Moment hierarchy for the spin-1/2 Heisenberg model on the bilayer square lattice, J = (1, 1)

Spins 1/2 sit on the infinite bilayer square lattice. Its 2D cell has two sites (A1, A2), and A1(1,0) is A1 shifted by (1,0) cells. Each cell's five bonds form two symmetry classes:
class 1, J₁ = 1: A1–A1(1,0), A1–A1(0,1), A2–A2(1,0), A2–A2(0,1) (in a layer, making separate nets)
class 2, J₂ = 1: A1–A2 (rungs, making dimers)
H = Σ J Sᵢ·Sⱼ counts each bond once, with ħ = 1. Bound the ground-state energy per site, e.

Bounds and proved ranges are rounded outwards (lower ends down, upper ends up), and a tiny safety margin can shift even round values. Gaps and percentages come from the printed numbers.

Let c₁, c₂ be the means of ⟨S·S⟩ over each class. Then e = 2c₁ + 0.5 c₂. Squares give a first bound. Their four-spin terms cancel by S×S = iS, and an unbonded pair is given its extreme S·S.
Let S be A1's spin, and L₁ the sum over A1(1,0), A1(−1,0), A1(0,1), A1(0,−1) and L₂ the spin of A2. For U = −3.5 S − 0.5 L₁ − 0.5 L₂ + iS×(L₁ + L₂) and V = 1.8 + S·(L₁ + L₂),
  0 ≤ U†·U + V² = 12.4275 + 12.1 S·L₁ + 12.1 S·L₂ + L₁² + 2L₁·L₂ + L₂².
On average S·L₁ = 4c₁, S·L₂ = c₂, L₁² ≤ 6, L₁·L₂ ≤ 1 and L₂² = 0.75, so 48.4 c₁ + 12.1 c₂ ≥ −21.1775.
Multiplying by 0.04132 gives e ≥ −0.87506 + R, with the remainder R = 0.00012 c₁ + 0.00003 c₂ (rounded away from zero). Since c₁ ≥ −3/4 and c₂ ≥ −3/4, R ≥ −0.00012. So e ≥ −0.8752.

Any state bounds e from above. These repeat a unit along the given cell vectors, perhaps with commuting or disjoint gates on top, so that interval arithmetic can evaluate them on the infinite lattice.
optimized unit | repeated by | e ≤
four unentangled spins | (1,1) (1,−1) | −0.625 + 10⁻⁶
four spins with 10 commuting gates exp(−iθSᶻSᶻ), one a bond, in local axes | (1,1) (1,−1) | −0.7617
one 16-site cluster | (2,2) (2,−2) | −0.7353
one 16-site cluster joined by four 4-site gates | (2,2) (2,−2) | −0.7794

The matrix ⟨P†Q⟩ over any list of operators is positive semidefinite in every state. A ground state averaged over symmetries keeps its energy, so entries can be equated under translations and 16 point operations, and many vanish or coincide by spin symmetries and time reversal. Optimizing over the remaining entries, or moments, is a semidefinite program, whose dual certificate is verified in interval arithmetic. The list is centred on A1, with 1 included, and reach is the sum of an operator's sites' distances from the centre, in bonds. For example, with A1, A1(1,0), A2 as sites 0 to 2, the matrix's real part, summed over components, includes
P \ Q | S₀ | S₁ | S₂ | iS₀×S₁ | iS₀×S₂
S₀ | 3/4 | c₁ | c₂ | −c₁ | −c₂
S₁ | c₁ | 3/4 | ⟨S₁·S₂⟩ | c₁ | 0
S₂ | c₂ | ⟨S₁·S₂⟩ | 3/4 | 0 | c₂
iS₀×S₁ | −c₁ | c₁ | 0 | 3/8 − (1/2)c₁ | (1/2)⟨S₁·S₂⟩
iS₀×S₂ | −c₂ | 0 | c₂ | (1/2)⟨S₁·S₂⟩ | 3/8 − (1/2)c₂

rung | operators added (how many) | moments | e ≥ | relative gap to −0.7794 | uncertified c₁, c₂ | seconds
1 | Sᵢ to reach 1 (6) | 5 | −1.8751 | 141% | −0.75, −0.75 | <0.1
2 | Sᵢ to reach 5 (102) | 65 | −1.8751 | 141% | −0.75, −0.75 | <0.1
3 | Sᵢ·Sⱼ on bonds to reach 7 (125) | 194 | −1.2148 | 56% | −0.49, −0.49 | 0.3
4 | Sᵢ×Sⱼ on bonds to reach 5 (65) | 326 | −0.8260 | 6.0% | −0.33, −0.33 | 0.6
5 | rank-2 SᵢSⱼ on bonds to reach 7 (125) | 448 | −0.8260 | 6.0% | −0.33, −0.33 | 0.9
6 | products of spins two steps apart to reach 2 (66) | 903 | −0.8131 | 4.3% | −0.32, −0.33 | 1
7 | three-spin products to reach 3 (120) | 1323 | −0.8086 | 3.7% | −0.32, −0.33 | 2
8 | Sᵢ·Sⱼ on bonds to reach 13 (425); Sᵢ×Sⱼ on bonds to reach 11 (305); rank-2 SᵢSⱼ on bonds to reach 13 (425) | 3037 | −0.8045 | 3.2% | −0.32, −0.33 | 43
Rank 2 is the symmetric traceless part of the tensor product, and pairs two steps apart get all three products. Three-spin products live on connected triples, as Sᵢ(Sⱼ·Sₖ) and Sᵢ·(Sⱼ×Sₖ). The levels of a three-arm star require 2c₁ + c₂ ≥ −1.25, but rungs 1, 2 and 3 have −2.25, −2.25 and −1.47. Rung 4 has −0.99.

Starting from rung 7's −0.8086, each group of operators is either dropped or extended by one shell, and the extensions' gains were used to choose rung 8:
operators | e ≥ if dropped | next reach (how many) | moments | e ≥ if extended
Sᵢ | −0.8228 | 6 (146) | 1548 | −0.8079
Sᵢ·Sⱼ on bonds | −0.8087 | 9 (205) | 1482 | −0.8086
Sᵢ×Sⱼ on bonds | −0.8211 | 7 (125) | 1323 | −0.8066
rank-2 SᵢSⱼ on bonds | −0.8086 | 9 (205) | 1796 | −0.8086
products of spins two steps apart | −0.8121 | 4 (276) | 1953 | −0.8069
three-spin products | −0.8131 | 4 (152) | 1584 | −0.8084
Dropping Sᵢ costs most, 0.0142 or 49% of that rung's gap. Of the extensions that were run, that of Sᵢ×Sⱼ on bonds gains most, 0.002 or 6.8% of that rung's gap. Adding Sᵢ·Sⱼ on bonds gained 0.6603 at first, but only 0.0001 of that is lost by dropping them now.

Rung 8 raises the −0.8752 worked out above to −0.8045, with a separate certificate that isn't printed. So −0.8045 ≤ e ≤ −0.7794, which is 0.1544 to 0.1795 below the unentangled state's −0.625. Quantum Monte Carlo on 968 sites at temperature 1/40 gives an uncertified −0.7865 ± 0.0001, 72% of the way from the lower bound to the upper. Minimizing and maximizing a mean under rung 7 and e ≤ −0.7794 bounds it too.
symmetry-averaged mean | rung 8, uncertified | best trial state | proved range
c₁ | −0.320 | −0.310 | −0.344 to −0.273
c₂ | −0.330 | −0.319 | −0.466 to −0.184
S·S on A1–A1(1,1) (2 steps) | 0.207 | not run | 0.144 to 0.241
S·S on A1–A2(1,0) (2 steps) | 0.211 | not run | 0.132 to 0.242
S·S on A1–A2(1,1) (3 steps) | −0.198 | not run | −0.275 to −0.092
S·S on A1–A1(2,1) (3 steps) | −0.185 | not run | −0.259 to −0.073
S·S on A1–A2(2,1) (4 steps) | 0.181 | not run | not run

At other values of the spin S, rung 7 and a state with commuting gates, its repeating unit and angles chosen afresh for each row, give these bounds, beside the rung's uncertified means, all divided by S²:
S | e/S² ≥ | e/S² ≤ | relative gap | c₁ | c₂ | S·S on A1–A1(1,1)
1 | −2.8439 | −2.7620 | 3.0% | −1.13 | −1.15 | 0.92
3/2 | −2.7231 | −2.6720 | 1.9% | −1.09 | −1.10 | 0.94
2 | −2.6650 | −2.6280 | 1.4% | −1.06 | −1.07 | 0.96
5/2 | −2.6308 | −2.6019 | 1.1% | −1.05 | −1.06 | 0.97
3 | −2.6083 | −2.5847 | 0.91% | −1.04 | −1.05 | 0.97